Lattice gas on a chain with the infinite-range repulsion 216/r³

Each site of an infinite chain holds at most one classical particle, and every pair at distance r costs V(r) = 216/r³. Bound the least energy per site, E₀, over all configurations of density θ = 5/17, 5/14, 7/17, 3/7 or 3/4.

Bounds, including those on the terms of a sum, are rounded outwards (lower ones down, upper ones up). Values marked “about” are rounded to the nearest, and percentages come from the printed numbers.

Number the particles along the chain. The distance from one to its k-th successor is an integer with mean k/θ. If a potential U is convex, Jensen's inequality says that it costs least when that distance takes only the two nearest integers. Summing over k gives Hubbard's lower bound. Here V is convex, with second differences 170, 115/8, 2.978, …, so take U = V.

At θ = 5/17, k = 1 to 5 cost at least (3U(3) + 2U(4))/5 = 6.15, (U(6) + 4U(7))/5 ≥ 0.70379, (4U(10) + U(11))/5 ≥ 0.20525, (2U(13) + 3U(14))/5 ≥ 0.08655 and U(17) ≥ 0.04396 per particle. Each further 5 in k adds 17 to the distances, and all those terms add at least 0.09025. The sum, times θ, gives E₀ ≥ 2.1411. Particles at ⌊k/θ⌋ repeat 10010010001001000 and have just these distances, so they are a ground state, and the same series, rounded up, gives E₀ ≤ 2.1412. Allowing real distances k/θ would give about 1.9430, which is 9.3% below that, and keeping only k = 1 would give 1.8088, or 16% below. The bound has a kink in θ wherever k/θ is an integer r, so the chemical potential jumps by Σ r[V(r−1) − 2V(r) + V(r+1)], here over r = 17, 34, …, which is about 0.0339.

At θ = 5/14, k = 1 to 5 cost at least (U(2) + 4U(3))/5 = 11.8, (2U(5) + 3U(6))/5 = 1.2912, (3U(8) + 2U(9))/5 ≥ 0.37164, (4U(11) + U(12))/5 ≥ 0.15482 and U(14) ≥ 0.07871 per particle. Each further 5 in k adds 14 to the distances, and all those terms add at least 0.16169. The sum, times θ, gives E₀ ≥ 4.9493. Particles at ⌊k/θ⌋ repeat 10100100100100 and have just these distances, so they are a ground state, and the same series, rounded up, gives E₀ ≤ 4.9494. Allowing real distances k/θ would give about 4.2242, which is 15% below that, and keeping only k = 1 would give 4.2142, or 15% below. The jump in chemical potential is a sum over r = 14, 28, …, which is about 0.0739.

At θ = 7/17, k = 1 to 7 cost at least (4U(2) + 3U(3))/7 ≥ 18.85714, (U(4) + 6U(5))/7 ≥ 1.96328, (5U(7) + 2U(8))/7 ≥ 0.57034, (2U(9) + 5U(10))/7 ≥ 0.23894, (6U(12) + U(13))/7 ≥ 0.12118, (3U(14) + 4U(15))/7 ≥ 0.07030 and U(17) ≥ 0.04396 per particle. Each further 7 in k adds 17 to the distances, and all those terms add at least 0.13368. The sum, times θ, gives E₀ ≥ 9.0583. Particles at ⌊k/θ⌋ repeat 10101001010010100 and have just these distances, so they are a ground state, and the same series, rounded up, gives E₀ ≤ 9.0584. Allowing real distances k/θ would give about 7.4641, which is 18% below that, and keeping only k = 1 would give 7.7647, or 14% below. The jump in chemical potential is a sum over r = 17, 34, …, which is about 0.0339.

At θ = 3/7, k = 1 to 3 cost at least (2U(2) + U(3))/3 ≥ 20.666, (U(4) + 2U(5))/3 = 2.277 and U(7) ≥ 0.629 per particle. Each further 3 in k adds 7 to the distances, and all those terms add at least 0.686. The sum, times θ, gives E₀ ≥ 10.396. Particles at ⌊k/θ⌋ repeat 1010100 and have just these distances, so they are a ground state, and the same series, rounded up, gives E₀ ≤ 10.397. Allowing real distances k/θ would give about 8.759, which is 16% below that, and keeping only k = 1 would give 8.856, or 15% below. The jump in chemical potential is a sum over r = 7, 14, …, which is about 1.23.

At θ = 3/4, k = 1 to 3 cost at least (2U(1) + U(2))/3 = 153, (U(2) + 2U(3))/3 ≥ 14.33 and U(4) ≥ 3.37 per particle. Each further 3 in k adds 4 to the distances, and all those terms add at least 3.74. The sum, times θ, gives E₀ ≥ 130.83. Particles at ⌊k/θ⌋ repeat 1110 and have just these distances, so they are a ground state, and the same series, rounded up, gives E₀ ≤ 130.84. Allowing real distances k/θ would give about 82.15, which is 37% below that, and keeping only k = 1 would give 114.75, or 12% below. The jump in chemical potential is a sum over r = 4, 8, …, which is about 12.8.